Onsager's bound for 150 ions in an anisotropic harmonic trap

150 classical point ions move in three dimensions, each of charge q = 1. A pair at distance r has the energy qq′/r, and the trap gives each particle (x² + 4y² + 9z²)/2. Enclose the lowest energy E₀.

Bounds are rounded outwards (lower ones down, upper ones up), and the balanced spring constants down. Gaps come from the printed bounds.

Onsager's idea is to smear each charge over a ball of radius a. By Newton's theorem that can only lower the repulsions, and it adds the self-energy 3q²/(5a). The result is a charged fluid, whose energy is convex in its density, so it can't lie below the fluid's equilibrium.

The fluid. A uniform ellipsoid with charge Q = 150 cancels the trap if its semi-axes have the product 3Q/14 = 225/7 and its depolarizing factors are 1/14, 2/7 and 9/14. The semi-axes X, Y, Z = 8.05542, 2.93324, 1.36035 balance spring constants of 0.99999, 3.99997, 8.99996, just below the true ones, which keeps the bound valid. Its energy is 0.9Q² R_F(X², Y², Z²) = 20250 × 0.2576886 ≈ 5218.19, with Carlson's elliptic integral.

Smearing also raises a particle's trap energy by (7/5)qa². The two costs are least at a³ = (3/14)q, when the ball has the fluid's density, and then total 0.9q²/a. So a = 0.5984, and with the unrounded a each particle costs 1.50399. Subtracting 225.60 gives E₀ ≥ 4992.59.

The best of 267 numerical descents gives 4992.59 ≤ E₀ ≤ 4996.03. Smearing adds 10.74 to each of its second moments Σqx², which the table compares with the fluid's.
axis | fluid's edge | farthest particle | fluid's moment | crystal's | smeared crystal's
x | 8.06 | 7.37 | 1947 | 1933 | 1944
y | 2.93 | 2.49 | 258.1 | 247.2 | 257.9
z | 1.36 | 0.90 | 55.52 | 45.44 | 56.18

Overlapping balls account for 14.1% of the gap (uncertified, from unrounded values): 537 pairs within 1.20, the closest at 0.90. The rest is the smeared crystal's energy above the fluid's. Relative to the correlation energy, 222.2, by which the crystal undercuts the 5218.19 of the fluid, the gap is 1.5%. Other shapes, each at its best size, do no better:
smearing | lower bound | gap
hollow spheres | 4981.3 | 6.6%
Gaussian clouds | 4984.9 | 5.0%

By the virial theorem the trap holds a third of E₀, so in any ground state its energy is between 1664.19 and 1665.35.